Random pinning in a harmonic anisotropic triangular lattice: the zero-point energy

Atoms of mass 1 on the infinite anisotropic triangular lattice (parallel chains, joined by zigzag bonds) have one displacement x each. A site has 2 chain bonds and 4 zigzag bonds. A bond costs ½K(x_i − x_j)², with K = 2 (chain) and 1 (zigzag), and each site has a tether x². Independently, with probability 1/2, each tether is removed.
Bound the quantum ground-state energy per atom, e, with ħ = 1.

Bounds and ranges, including those in percent, are rounded outwards (lower ends down, upper ends up). Gaps and other percentages come from the printed bounds.

Let ξ = 1 or 0 be the factor on a tether's stiffness, so that ξ_k = ⟨ξᵏ⟩ = 1/2 for every k ≥ 1. With D the force-constant matrix in mass-weighted coordinates, e = ½ tr √D per atom. This is 1.551518 to 1.551519 if every ξ = 1, and 1.364971 to 1.364998 if every ξ = 0. It is jointly concave in the ξ's and, as a trace norm, jointly convex in their square roots. By Jensen's inequality, the uniform crystal with ξ = 1/2 gives e ≤ 1.4633, and that with ξ = 1/4 = ⟨√ξ⟩² gives e ≥ 1.4159. Raising one ξ lowers D^(−1/2), and with it the slope of e in any other, so e is also concave in the probability. Two pure domains thus give e ≥ 1/2 × 1.551518 + 1/2 × 1.364971 ≥ 1.4582.

At most μ₀ = 1 mode per atom can have ω > 0. The moments μ_k = tr Dᵏ per atom are sums over closed walks on the atoms. Staying has the weight (8 + 2ξ)/m, and stepping along a bond −K/m. Using one tether j times brings a factor ξ_j:
μ₁ = 8 + 2ξ₁ = 9
μ₂ = 76 + 32ξ₁ + 4ξ₂ = 94
μ₃ = 776 + 456ξ₁ + 96ξ₂ + 8ξ₃ = 1056
μ₄ = 8260 + 6208ξ₁ + 1728ξ₂ + 96ξ₁² + 256ξ₃ + 16ξ₄ = 12388

Now 2e sums ω over the modes, and μ_k sums ω²ᵏ. By Hölder's inequality, e ≤ ½√(μ₀μ₁) ≤ 1.5000 and e ≥ ½√(μ₁³/μ₂) ≥ 1.3924. Polynomials that are nonnegative for ω ≥ 0 and have no odd power beyond ω, summed over the modes, do better:
(ω − 3)⁴(ω² + 12ω + 45) = ω⁶ − 45ω⁴ + 1215ω² − 3888ω + 3645 ≥ 0, so 7776e ≤ 3645μ₀ + 1215μ₁ − 45μ₂ + μ₃, or e ≤ 1.4669.
ω(ω − 3)⁴(ω³ + 12ω² + 52.2ω + 86.4) = ω⁸ − 37.8ω⁶ + 567ω⁴ − 5103ω² + 6998.4ω ≥ 0, so 13996.8e ≥ 5103μ₁ − 567μ₂ + 37.8μ₃ − μ₄, or e ≥ 1.4401.

Such polynomials with n double roots need the moments up to μ_2n, and the best roots are Gauss nodes. The moments are exact, from an expansion in the fluctuations of ξ with the listed number of terms.
n | μ_2n/μ_(2n−1) | terms | e ≥ | e ≤ | gap/upper bound | seconds from n − 1 to n
2 | 11.7 | 32 | 1.4462 | 1.4641 | 1.2% | 0.003
3 | 12.3 | 116 | 1.4560 | 1.4607 | 0.32% | 0.003
4 | 12.7 | 398 | 1.45864 | 1.46012 | 0.10% | 0.005
5 | 12.9 | 1310 | 1.45948 | 1.45999 | 0.035% | 0.01
6 | 13.1 | 4235 | 1.459773 | 1.459953 | 0.012% | 0.03
8 | 13.3 | 42206 | 1.459915 | 1.459940 | 0.0017% | 0.2
9 | 13.3 | 131350 | 1.459929 | 1.459939 | 0.00068% | 0.7
In all, 1.459929 ≤ e ≤ 1.459939.

The random mixture lies 0.114% to 0.117% above two pure domains. At other probabilities, with n = 11:
probability | μ₁ | μ₂ | e ≥ | e ≤ | excess over domains
0.1 | 9.8 | 108.4 | 1.533367 | 1.533368 | 0.032% to 0.033%
0.25 | 9.5 | 103 | 1.505999 | 1.506000 | 0.073% to 0.075%
0.75 | 8.5 | 85 | 1.413118 | 1.413136 | 0.105% to 0.109%
0.9 | 8.2 | 79.6 | 1.384431 | 1.384518 | 0.056% to 0.065%